Quantum free energy of a well with threefold symmetry at T = 1

With ħ and Boltzmann's constant 1, H = (p_x² + p_y²)/2 + V on the whole plane, and V = (1/2)(x² − y² + 2x)² + (1/2)(2xy − 2y)² + (1/8)(x² + y²)². Bound F = −T ln Z, where Z = tr e^(−H/T).

Bounds are rounded outwards (lower ones down, upper ones up), and the gaps between them come from the printed numbers, unless stated otherwise.

Expanded, V = (5/8)x⁴ + (5/4)x²y² + (5/8)y⁴ + 2x³ − 6xy² + 2x² + 2y².

Take a Gaussian state centred at 0 with covariances [2/9, 0; 0, 2/9] in position and [3/2, 0; 0, 3/2] in momentum. By Wick, ⟨x⁴⟩ = 4/27, ⟨x²y²⟩ = 4/81, ⟨y⁴⟩ = 4/27, ⟨x³⟩ = 0, ⟨xy²⟩ = 0, ⟨x²⟩ = 2/9 and ⟨y²⟩ = 2/9, so ⟨H⟩ = 3/2 + 5/54 + 5/81 + 5/54 + 4/9 + 4/9 = 427/162. The covariances' product has eigenvalues (n + ½)² = 1/3, 1/3, and those Bose occupations give the entropy S = Σ[(n + 1)ln(n + 1) − n ln n] ≈ 0.5565. Any state has ⟨H⟩ − TS ≥ F (Gibbs–Bogoliubov), so F ≤ 2.0794.

Oscillator states |n,m⟩ of frequencies 5/2 and 5/2 have ⟨H⟩ = (3/20)n² + (1/5)nm + (3/20)m² + (23/10)n + (23/10)m + 9/4, whose lowest values are 2.250, 4.700, 4.700, 7.350, 7.450, 7.450. By Peierls's inequality their Boltzmann factors sum to at most Z, so all those with n, m ≤ 17 together give F ≤ 2.0753.

From below, V = (1/2)x² + (1/2)y² − 1/2 + P with P = (1/2)(x² − y² + 2x)² + (1/2)(2xy − 2y)² + (1/8)(x² + y² − 2)² ≥ 0. Dropping P lowers every level, and leaves a harmonic well with floor −1/2 and ω² = 1, 1. The floor plus Σ T ln(2 sinh(ω/2T)), about −0.5000 + 0.0413 + 0.0413, gives F ≥ −0.4174.

Golden–Thompson, tr e^(A+B) ≤ tr e^A e^B, puts F above its classical value: Z ≤ (T/2π) ∫e^(−V/T). The first factor is 0.159155, and interval arithmetic puts the integral at most 1.9692, so F ≥ 1.1602.

Jensen's inequality for paths about their centroid (Feynman–Hibbs) smears V with variance 1/(12T) = 1/12 into (5/8)x⁴ + (5/4)x²y² + (5/8)y⁴ + 2x³ − 6xy² + (29/12)x² + (29/12)y² + 53/144. The same formula then bounds Z from below, with an integral of at least 1.00399, so F ≤ 1.8339.

Another split, picked for its gap in a larger basis, is V = (5/2)x² + (5/2)y² − 25/2 + P with P = (1/2)(x² − y² + 2x)² + (1/2)(2xy − 2y)² + (1/8)(x² + y² − 10)². Now keep P, and let Π project on the harmonic well's states of few quanta. The levels of ΠHΠ bound F from above. Replacing P by the smaller PΠ(ΠPΠ)⁻¹ΠP (Bazley–Fox) bounds it from below, and changes only finitely many harmonic levels, so the rest sum exactly. Gaps are relative to the estimated mean energy above V's minimum, Δ ≈ 2.78.
quanta | states | F ≥ | F ≤ | gap/Δ | time
1 | 3 | −7.065 | 2.113 | 330% | <0.01 s
2 | 6 | −5.176 | 2.008 | 258% | <0.01 s
4 | 15 | −1.427 | 1.838 | 117% | <0.01 s
6 | 28 | 1.266 | 1.784 | 19% | 0.01 s
8 | 45 | 1.726 | 1.766 | 1.4% | 0.02 s
12 | 91 | 1.7580 | 1.7594 | 0.050% | 0.04 s
16 | 153 | 1.758742 | 1.758818 | 0.0027% | 0.09 s
22 | 276 | 1.7587795 | 1.7587809 | 5.0×10⁻⁵% | 0.3 s
30 | 496 | 1.7587799 | 1.7587802 | 1.1×10⁻⁵% | 0.8 s
With 91 states the first levels lie in [2.1180, 2.1182], [3.888, 3.890], [3.888, 3.890], [5.180, 5.186], [6.16, 6.19], [6.16, 6.19]. With the first split, 45 states would leave an unrounded gap of 10% of Δ. That split's harmonic bound beats the first row's lower bound.

These are the bounds on F over a range of temperatures, with each simple method's parameters chosen anew.
T | harmonic: F ≥ | classical: F ≥ | 496 states | Gaussian: F ≤ | Peierls: F ≤ | Hibbs: F ≤
2 | −3.025 | −0.198 | [0.213, 0.214] | 0.964 | 0.963 | 0.233
1 | −0.418 | 1.160 | [1.758, 1.759] | 2.080 | 2.076 | 1.834
1/2 | 0.390 | 1.265 | [2.088, 2.089] | 2.244 | 2.243 | 2.344
1/4 | 0.574 | 0.999 | [2.117, 2.118] | 2.250 | 2.250 | 3.079